Two qubits with Heisenberg exchange, and two modes with anisotropic and transverse coupling

With Pauli matrices X, Y, Z and untruncated oscillators a and b, in units of a's quantum,
H = 0.25Z₁ + 0.5Z₂ − 0.25(X₁X₂ + Y₁Y₂ + Z₁Z₂) + a†a + 1.5b†b + [(0.3(X₁ − X₂) + 0.15i(Y₁ − Y₂))a† + h.c.] + 0.5X₁(b + b†).
Bound the ground energy E from below, by sums of squares and by constraints on the ground state's moments.

Bounds are rounded outwards (lower ones down, upper ones up). Gaps and percentages come from the printed numbers, unless stated otherwise.

H is real and commutes with Z₁Z₂(−1)^(a†a + b†b). A Ritz state with up to 8 quanta gives E ≤ −1.26286120, which is S ≈ 0.263 below the uncoupled level at −1.000. Dropping the squares A†A with A = 0.3(X₁ − X₂) + 0.15i(Y₁ − Y₂) + a and 1.5A†A with A = (1/3)X₁ + b leaves −47/120 + 0.34Z₁ + 0.59Z₂ − 0.07X₁X₂ − 0.205Y₁Y₂ − 0.25Z₁Z₂, so E ≥ −1.5815, a gap of 1.2 S.

Any other squares A†A may be dropped too, if what remains acts on the qubits alone. Letting A combine a, a†, b, b† and qubit operators of the same symmetry gives −1.2753, closing 96% of that gap. Further terms in A, the best pair first, with the runners-up in brackets:
Z₁b and Z₁b†: −1.2672, 99% closed (in their place, the pair with Z₁a would reach about −1.2686 and that with Z₁Z₂b −1.2689).
Z₁Z₂a and Z₁Z₂a†: −1.2648, 99% closed (in their place, the pair with Z₁a would reach about −1.2649 and that with Z₂a −1.2650).
Z₁a and Z₁a†: −1.26340, 99.8% closed (in their place, the pair with Z₂a would reach about −1.26390 and that with Z₂b −1.26470).

Pruned and rounded, such a certificate is H = R + Σ Qᵢⱼvᵢ†vⱼ, with Q positive semidefinite and given by its lower triangle:
v = (X₁, iY₁, X₂, iY₂, Z₁X₂, iZ₁Y₂, a, a†, b, b†),
Q = [0.379; −0.24, 0.233; −0.152, 0.129, 0.258; 0.131, −0.132, −0.214, 0.215; −0.028, 0.027, −0.05, 0.052, 0.039; 0.007, −0.01, 0.073, −0.065, −0.036, 0.04; 0.174, 0.024, −0.165, −0.019, −0.014, −0.026, 0.904; 0.126, −0.126, −0.135, 0.131, 0.014, −0.026, 0, 0.096; 0.424, −0.082, 0.035, 0.038, 0.015, 0.009, −0.041, 0.021, 1.467; 0.076, −0.082, −0.035, 0.038, −0.015, 0.009, −0.021, 0.041, 0, 0.033].
Expanding reproduces H's terms with oscillators, for example:
X₁a: 0.174 + 0.126 = 0.3
iY₁a: −0.024 − 0.126 = −0.15
X₂a: −0.165 − 0.135 = −0.3
iY₂a: 0.019 + 0.131 = 0.15
X₁b: 0.424 + 0.076 = 0.5
a†a: 0.904 + 0.096 = 1
b†b: 1.467 + 0.033 = 1.5
iY₁b: 0.082 − 0.082 = 0
X₂b: 0.035 − 0.035 = 0
iY₂b: −0.038 + 0.038 = 0
What remains is R = −1.293, so E ≥ −1.293. This short version closes 91% of the first gap.

Allowing every A that is linear in the oscillators is the same as minimizing ⟨H⟩ over moments of degree 2 with all ⟨A†A⟩ ≥ 0, and gives −1.26303. An eigenstate also has ⟨[H, O]⟩ = 0, which that optimum violates. Of the most violated cases, these four gain most, with shares from unrounded bounds:
[H, X₁Z₂b] = −0.5Z₂ − 0.5i(Y₁b − Y₂b) − 1.5X₁Z₂b + 0.5iY₁Z₂b − 0.3(X₁X₂ab − X₁X₂a†b + Z₁Z₂ab − Z₁Z₂a†b) + 0.6i(X₁Y₂ab + X₁Y₂a†b) has the mean −0.0018. Imposed alone, it closes under 1% of what is left.
[H, X₁b] = −0.5 − 1.5X₁b + 0.5iY₁b − 0.5i(Y₁Z₂b − Z₁Y₂b) − 0.3(Z₁ab − Z₁a†b) has the mean 0.0017. Imposed alone, it closes under 1% of what is left.
[H, X₂b] = −0.5X₁X₂ − 1.5X₂b + iY₂b + 0.5i(Y₁Z₂b − Z₁Y₂b) + 0.3(Z₂ab − Z₂a†b) has the mean 0.0015. Imposed alone, it closes under 1% of what is left.
[H, iY₁b] = −0.5Z₁ + 0.5X₁b − 1.5iY₁b − 0.5(X₁Z₂b − Z₁X₂b) − 0.6(Z₁ab + Z₁a†b) − Z₁b² − Z₁b†b has the mean 0.0018. Imposed alone, it closes under 1% of what is left.
A ground state has ⟨O†[H, O]⟩ ≥ 0 as well, since O cannot lower its energy. The cases that limit the fourth moments are
O = a²: ⟨0.6(X₁a†²a − X₂a†²a) + 0.3i(Y₁a†²a − Y₂a†²a) + 2a†²a²⟩ ≤ 0.
O = ab: ⟨0.5X₁a†b†a + 0.3(X₁a†b†b − X₂a†b†b) + 0.15i(Y₁a†b†b − Y₂a†b†b) + 2.5a†b†ab⟩ ≤ 0.
O = b²: ⟨X₁b†²b + 3b†²b²⟩ ≤ 0.

In the table O runs over the products whose commutator fits the degree, and ⟨Oᵢ†[H, Oⱼ]⟩ is a positive matrix.
constraints | moments | lower bound | gap/S | time
degree 2: squares | 65 | −1.26303 | 6.4e-4 | 20 ms
and [H, O] | 65 | −1.26299 | 4.9e-4 | 20 ms
and O†[H, O] | 65 | −1.26299 | 4.9e-4 | 60 ms
degree 4: squares alone | 291 | −1.26303 | 6.4e-4 | 0.2 s
and O†[H, O] for O = a², ab, b² | 291 | −1.26286191 | 2.7e-6 | 0.1 s
and [H, O] | 291 | −1.26286159 | 1.5e-6 | 0.2 s
and O†[H, O] | 291 | −1.26286121* | 3.8e-8 | 0.6 s
*Proved, but the solver was too inaccurate to tell whether these constraints give more.
Squares of degree 4 alone gain nothing, as their quartic terms cannot cancel. The solver's residuals are bounded with the ground state's ‖aᵏψ‖ ≤ 0.9ᵏ and ‖bᵏψ‖ ≤ (1/3)ᵏ, which follow from taking those powers for O. Maximizing ⟨H⟩ under the last row's constraints gives E ≤ −1.2628611 with no trial state.

With ⟨H⟩ held below the Ritz bound, the sixth row encloses these moments of the equal mixture of ground states:
moment | first row's optimum (uncertified) | proved
⟨Z₁⟩ | −0.839 | [−0.8395, −0.8393]
⟨Z₂⟩ | −0.945 | [−0.9456, −0.9455]
⟨X₁X₂⟩ | −0.100 | [−0.1004, −0.1003]
⟨Y₁Y₂⟩ | 0.004 | [0.0041, 0.0042]
⟨Z₁Z₂⟩ | 0.807 | [0.8073, 0.8074]
⟨X₁a⟩ | −0.220 | [−0.2200, −0.2199]
⟨iY₁a⟩ | 0.166 | [0.1663, 0.1664]
⟨X₂a⟩ | 0.176 | [0.1762, 0.1763]
⟨iY₂a⟩ | −0.148 | [−0.1486, −0.1485]